Stretching zero-point energy of acrylic acid

Consider the 8 bonds of acrylic acid (SMILES C=CC(=O)O), with the dihedrals O(terminal)–C–C–C near 0° and O–C–O–H near 0°, leaving out all other motion: 1 is C–C (1.488 Å, a = 1.84 Å⁻¹); 2 is C–C (1.337 Å, a = 1.84 Å⁻¹); 3 is C–O (1.208 Å, a = 2.24 Å⁻¹); 4 is C–O (1.350 Å, a = 2.21 Å⁻¹); 5 is C–H (1.093 Å, a = 1.91 Å⁻¹); 6 is C–H (1.094 Å, a = 1.9 Å⁻¹); 7 is C–H (1.093 Å, a = 1.91 Å⁻¹); 8 is O–H (0.973 Å, a = 2.32 Å⁻¹). With Δrᵢ a bond's extension and aᵢ its Morse parameter, let xᵢ = aᵢΔrᵢ ∈ ℝ, pᵢ = −i∂/∂xᵢ and yᵢ = 1 − exp(−xᵢ). Wilson's kinetic matrix and B3LYP/def2-SVP force constants, rounded and without couplings under 0.4%, give symmetric matrices g and f. In cm⁻¹, H = p·gp + y·fy, with

p·gp = 9.51(p₁² + p₂²) + 12.3p₃² + 12p₄² + 66.1(p₅² + p₇²) + 65.5p₆² + 95.7p₈² − 4.9(p₁p₂ + p₂p₆) − 6.8p₁p₃ − 4.2p₁p₄ − 4.5p₁p₅ − 5.3p₂p₅ − 5.2p₂p₇ − 7.5p₃p₄ − 3.1p₄p₈ − 4.8p₆p₇,
y·fy = 37500y₁² + 73300y₂² + 68300y₃² + 33500y₄² + 38700y₅² + 39200y₆² + 39000y₇² + 37100y₈² + 5400y₁y₂ + 9200y₁y₃ + 5900y₁y₄ − 480y₁y₆ − 310y₁y₈ − 1400y₂y₃ − 490y₂y₄ + 920y₂y₅ + 1100y₂y₆ + 680y₂y₇ + 13000y₃y₄ − 880y₃y₈ + 1600y₄y₈.

Bound its lowest eigenvalue E. All claims are about this model, not about experiment.

Bounds, including any figure marked "at least", are rounded outwards (lower ones down, upper ones up); within lower bounds, ε and d·η/2 are rounded up, and the bonds' energies down. The percentages below come from the printed numbers.

Uncoupled, each bond would be a Morse oscillator with energy √(gᵢᵢfᵢᵢ) − gᵢᵢ/4, in all 594.803 + 832.537 + 913.489 + 631.035 + 1582.872 + 1585.998 + 1589.059 + 1860.344 = 9590.137. Since |2gᵢⱼpᵢpⱼ| ≤ ε(gᵢᵢpᵢ² + gⱼⱼpⱼ²) for ε = |gᵢⱼ|/√(gᵢᵢgⱼⱼ), and likewise for f, paying for the cross terms leaves the shares (0.14, 0.433, 0.376, 0.448, 0.804, 0.864, 0.859, 0.954) of the gᵢᵢ and (0.761, 0.906, 0.754, 0.752, 0.991, 0.982, 0.993, 0.963) of the fᵢᵢ. So E ≥ 194.58 + 521.9 + 486.86 + 366.66 + 1414.36 + 1461.81 + 1468.67 + 1783.22 = 7698.06, and with one quantum in bond 1 the next level is at least 8085.25.

Completing a square with any vector field F(x) gives p·gp ≥ div F − F·g⁻¹F. Take F = N(y − η) for a matrix N with diagonal d, so that div F = Σdᵢ(1 − yᵢ), and put η = f⁻¹d/2. What remains is a quadratic form, and

E ≥ tr N − d·η/2 whenever f − Nᵀg⁻¹N ⪰ 0.

For N = diag(291.1, 532.1, 625, 434.9, 1453.1, 1501.5, 1500.7, 1853.3) that matrix has the pivots 25200, 38900, 23600, 11500, 3710, 3300, 992, 1.30, and E ≥ 8191.7 − 69.13. The choice N = √(gf) makes the matrix vanish. Its trace is half the sum of the harmonic frequencies 925.2, 1272.0, 1662.8, 1841.5, 3156.7, 3206.3, 3266.1, 3767.8, which before their rounding is at least 9549.23. It has d = (555.03, 820.14, 886.50, 601.11, 1597.46, 1600.93, 1604.11, 1883.97) and η = (0.00604, 0.00507, 0.00565, 0.00677, 0.0206, 0.0204, 0.0205, 0.0253), whose unrounded values give d·η/2 ≤ 81.38.

From above, take the product of exp(−bᵢ(1 − mᵢ)xᵢ + bᵢyᵢ), with b = (62.8, 87.79, 74.52, 52.84, 24.2, 24.46, 24.29, 19.69) and means ⟨y⟩ = m = (0.00655, 0.00516, 0.0058, 0.00719, 0.0206, 0.0204, 0.0205, 0.0253). Its energy is 4755.06 (kinetic) + 4754.94 (variances) + 82.09 (m·fm). Ritz's method multiplies it by polynomials in y. Each distance below is to the best opposite bound, 9467.85 or 9468.38, relative to the anharmonic correction 81.38.

method | bound | distance | time
N diagonal | ≥ 8122.57 | 1650% | 40 ms
N on bonds that meet (28 entries) | ≥ 9431.8 | 45% | 90 ms
N full (64 entries) | ≥ 9467.85 | 0.65% | 30 ms
degree 0 (1 function) | ≤ 9592.1 | 153% | 60 ms
degree 2 (45 functions) | ≤ 9479.2 | 14% | 80 ms
degree 4 (495 functions) | ≤ 9469.4 | 1.9% | 100 ms
degree 6 (3003 functions) | ≤ 9468.38 | 0.65% | 300 ms

Temple's inequality cannot start, since 8085.25 is 1380 below the trial energy. So 9467.85 ≤ E ≤ 9468.38 for acrylic acid, and the uncoupled value is too high by at least 120.

Forcing some entries of N to zero, and maximizing its trace again, shows what the 5 kinds of pair with the largest |NᵢⱼNⱼᵢ| are worth; the loss is the fall in the lower bound. Couplings are relative to the geometric mean of the diagonal, and the correlation of the y's is the Ritz state's.

pairs | bonds | in g | in f | correlation | loss
(1,3) | C–C, C–O | −0.314 | 0.091 | −0.203 | 180
(1,2) | C–C, C–C | −0.258 | 0.051 | −0.163 | 130
(3,4) | C–O, C–O | −0.309 | 0.136 | −0.221 | 150
(1,4) | C–C, C–O | −0.197 | 0.083 | −0.153 | 100
(2,5) | C–C, C–H | −0.106 | 0.009 | −0.056 | 110

For other masses, recalculate the full N, and the Ritz value at degree 6 with b and m adapted to the new g. A deuteron on bond 5 makes g₅₅ = 35.61 and 9045.38 ≤ E ≤ 9045.94. A deuteron on bond 6 makes g₆₆ = 35.33 and 9047.44 ≤ E ≤ 9047.98. A deuteron on bond 7 makes g₇₇ = 35.61 and 9045.74 ≤ E ≤ 9046.28. A deuteron on bond 8 makes g₈₈ = 50.72 and 8966.03 ≤ E ≤ 8966.57. In this model deuterium therefore prefers bond 8 (O–H), by at least 78 cm⁻¹.

Gaps and ratios use the printed bounds unless stated. Intermediate decimals and uncertified values are each rounded from full precision. The final lower bound is that of the full N, kept to eight decimals.